Ising model on the ruby lattice, with J₁, J₂, J₄, W and h

The infinite ruby lattice has sites (−1,−1), (2,−1), (1,1), (3,1), (−1,2), (1,3), repeated with periods (5,0) and (0,5), with metric R² = x² + xy + y². Each site has a spin σ = ±1, and H = Σ J σᵢσⱼ + Σ W σᵢσⱼσₖ − Σ h σᵢ, counting each pair once, with couplings labelled by symmetry class. W acts on every image of the right triangle (2,−1), (1,1), (3,1) (2 per site).

class | R² | example | pairs per site
1 | 3 | (2,−1) to (1,1) | 1
2 | 4 | (1,1) to (3,1) | 1
4 | 9 | (−2,1) to (1,1) | 1

Bound the ground-state energy per site, E₀, for (J₁, J₂, J₄, W, h) = (−12, 5, 2, 2, 6), (12, −1, 6, 3, 23) and (12, −5, 10, 6, 2).

With spatial averages M = ⟨σ⟩, C = ⟨σᵢσⱼ⟩ and T = ⟨σᵢσⱼσₖ⟩, the energy per site is E = J₁C₁ + J₂C₂ + J₄C₄ + 2WT − hM. An inequality that holds in every state of a small cluster can be averaged over all the cluster's symmetry images. That makes it a linear constraint on these moments in any configuration, periodic or not. Below, a, b, c, … are the values on a cluster's sites, in order, and brackets give the classes of their pairs. Each step adds a constraint that the last optimum violates, and minimizes E again. The steps were picked from a wider search, with the final certificate known.

For (−12, 5, 2, 2, 6), E = −6M − 12C₁ + 5C₂ + 2C₄ + 4T. Term by term, E ≥ −29 at the moments (M, C₁, C₂, C₄, T) = (1, 1, −1, −1, −1).
On the pair a (1,1), b (3,1) [in class 2], L₁ = ⟨(1−a)(1−b)⟩ = 1 − 2M + C₂ ≥ 0. It was −2 at the last optimum; now linear programming gives E ≥ −23 at (0, 1, −1, −1, −1).
On the triangle a (−2,1), b (1,1), c (−1,2) [ac, bc in class 1; ab in 4], ⟨(a+b−c)²⟩ = 3 − 4C₁ + 2C₄ ≥ 1, as the sum is odd, so L₂ = 1 − 2C₁ + C₄ ≥ 0. It was −2; now E ≥ −19 at (0, 1, −1, 1, −1).
On (1,1), (3,1), (1,3) [all pairs in class 2], (a+b+c)² ≥ 1 gives L₃ = 1 + 3C₂ ≥ 0. It was −2; now E ≥ −53/3 at (1/3, 1, −1/3, 1, −1).
On (2,−1), (1,1), (3,1) [ab in class 1; abc in T], ⟨(1−a)(1+b)(1−c) + (1+a)(1−b)(1−c)⟩ = 2 − 2M − 2C₁ + 2T, so L₄ = 1 − M − C₁ + T ≥ 0. It was −4/3; now E ≥ −37/3 at (1/3, 1, −1/3, 1, 1/3).
The certificate is E + 37/3 = L₁ + 2L₂ + (4/3)L₃ + 4L₄ + 4(1 − C₁), in which no term is negative. From above, a search of periodic cells suggests σ = −1 only where x − y ≡ 0 mod 3 (18-site cell). Per cell 0 of 18, 12 of 18 and 0 of 18 pairs are antiparallel, which matches the optimum, so E₀ = −37/3.
Relative to the ordering energy (a uniformly random configuration’s energy minus this one’s), 37/3, the gap went 135%, 86%, 54%, 43%, 0, and dropping one constraint reopens it to 11% (L₁), 32% (L₂), 22% (L₃) or 43% (L₄). For general couplings the multipliers are (h − 2W)/2 on L₁, J₄ on L₂, (2J₂ + 2W − h)/6 on L₃, 2W on L₄ and −J₁ − 2J₄ − 2W on (1 − C₁). Varying h alone, the proof holds for 4 ≤ h ≤ 14. Above 14 the structure is beaten by σ = +1 everywhere, with moments (1, 1, 1, 1, 1).

For (12, −1, 6, 3, 23), E = −23M + 12C₁ − C₂ + 6C₄ + 6T. With L₁ to L₄, E ≥ −48 at (1, −1, 1, −1, −1).
On (2,−1), (1,1) [in class 1], L₅ = ⟨(1−a)(1−b)⟩ = 1 − 2M + C₁ ≥ 0. It was −2; now E ≥ −25 at (0, −1, 1, −1, −1).
On (1,−2), (−2,1), (1,1) [all pairs in class 4], (a+b+c)² ≥ 1 gives L₆ = 1 + 3C₄ ≥ 0. It was −2; now E ≥ −21 at (0, −1, 1, −1/3, −1).
On the sites of L₂, (a+b+c)² ≥ 1 gives L₇ = 1 + 2C₁ + C₄ ≥ 0. It was −4/3; now E ≥ −62/3 at (1/3, −1/3, 1, −1/3, −1).
On (2,−1), (1,1), (3,1) [bc in class 2; abc in T], ⟨(1−a)(1−b)(1+c) + (1−a)(1+b)(1−c)⟩ = 2 − 2M − 2C₂ + 2T, so L₈ = 1 − M − C₂ + T ≥ 0. It was −4/3; now E ≥ −58/3 at (1/3, −1/3, −1/3, −1/3, −1).
On the rectangle a (2,−1), b (4,−1), c (1,1), d (3,1), add these lines, whose means follow the arrows:
  ac + bd → 2C₁
  abc + abd + acd + bcd → 4T
Over 2⁴ states the least sum is −2, so L₉ = 1 + C₁ + 2T ≥ 0. It was −4/3; now E ≥ −33/2 at (1/2, 0, 0, −1/3, −1/2).
On (−2,1), (1,1) [in class 4], L₁₀ = ⟨(1−a)(1−b)⟩ = 1 − 2M + C₄ ≥ 0. It was −1/3; now E ≥ −16 at (1/3, −1/3, 1/3, −1/3, −1/3).
The certificate is E + 16 = (19/2)L₅ + (3/2)L₆ + L₈ + (5/2)L₉ + (3/2)L₁₀. Take σ = −1 only at (−1,−1), (1,1), (8,1), (4,2), (2,4), (1,8), with periods (5,5), (−5,10) (18-site cell). Per cell 12 of 18, 6 of 18 and 12 of 18 pairs are antiparallel, which matches the optimum, so E₀ = −16.
Relative to the ordering energy, 16, the gap went 200%, 56%, 31%, 29%, 21%, 3.1%, 0, and dropping one constraint reopens it to 50% (L₅), 4.2% (L₈), 21% (L₉) or 3.1% (L₁₀). Dropping just L₆ costs nothing. The simpler choice of σ = −1 only at (−1,−1), (1,1), (2,4), (3,6), with periods (5,0), (−5,10) (12-site cell) has moments (1/3, −1/3, −1/3, −1/3, −1/3), so the certificate's nonzero term is L₈ = 2/3, and it lies 2/3 above the lower bound.

For (12, −5, 10, 6, 2), E = −2M + 12C₁ − 5C₂ + 10C₄ + 12T. With L₁ to L₁₀, E ≥ −47/3 at (−1/3, −1/3, 1, −1/3, −1/3).
On a (2,−1), b (4,−1), c (1,1), d (3,1), e (−1,2), f (4,2), g (1,3), k (2,4), add:
  2(f + g) + b − (c + d + k) → 2M
  4ce + 3(ac + bd + df) + gk → 14C₁
  −3(ab + cd + dg + fk) → −12C₂
  6(ae + bf) → 12C₄
  4ek − 2(be + bk) → 0, in a further class 7, with R² = 19
  4ceg + 3(abd + acd) + 2(bcd + dfk + dgk) + dfg + fgk → 18T
Over 2⁸ states the least sum is −22, so L₁₁ = 11 + M + 7C₁ − 6C₂ + 6C₄ + 9T ≥ 0. It was −8/3; now E ≥ −305/21 at (1/21, −1/3, 13/21, −1/3, −1/3).
On a (2,−1), b (4,−1), c (1,1), d (3,1), e (−1,2), f (4,2), g (1,3), k (−1,4), l (2,4), add:
  a + b + e + f + k + l − 2(c + d + g) → 0
  6(ac + bd + ce + df + gk + gl) → 36C₁
  −6(ab + cd + cg + dg + ek + fl) → −36C₂
  12(ae + bf + kl) → 36C₄
  5(acd + bcd + ceg + cgk + dfg + dgl) + 3(abc + abd + cek + dfl + egk + fgl) → 48T
Over 2⁹ states the least sum is −60, so L₁₂ = 5 + 3C₁ − 3C₂ + 3C₄ + 4T ≥ 0. It was −4/21; now E ≥ −43/3 at (1/9, −1/3, 5/9, −1/3, −1/3).
The certificate is E + 43/3 = (4/3)L₆ + 3L₇ + 2L₈ + 3L₉ + L₁₂. Take σ = −1 only at (−1,−1), (1,1), (3,1), (8,1), (4,2), (1,3), (2,4), (1,8), with periods (5,5), (−5,10) (18-site cell). Per cell 12 of 18, 4 of 18 and 12 of 18 pairs are antiparallel, which matches the optimum, so E₀ = −43/3.
Relative to the ordering energy, 43/3, the gap went 9.3%, 1.3%, 0, and dropping one constraint reopens it to 12% (L₆), 19% (L₇), 3.1% (L₈), 28% (L₉) or 1.3% (L₁₂). As C₂ = 5/9 + (5/18)L₆ + (1/6)L₇ + (2/3)L₉ − (1/3)L₁₂, any configuration within ε of E₀ has 5/9 − (1/3)ε ≤ C₂ ≤ 5/9 + (2/9)ε.

The searches whose results were kept took 1 s.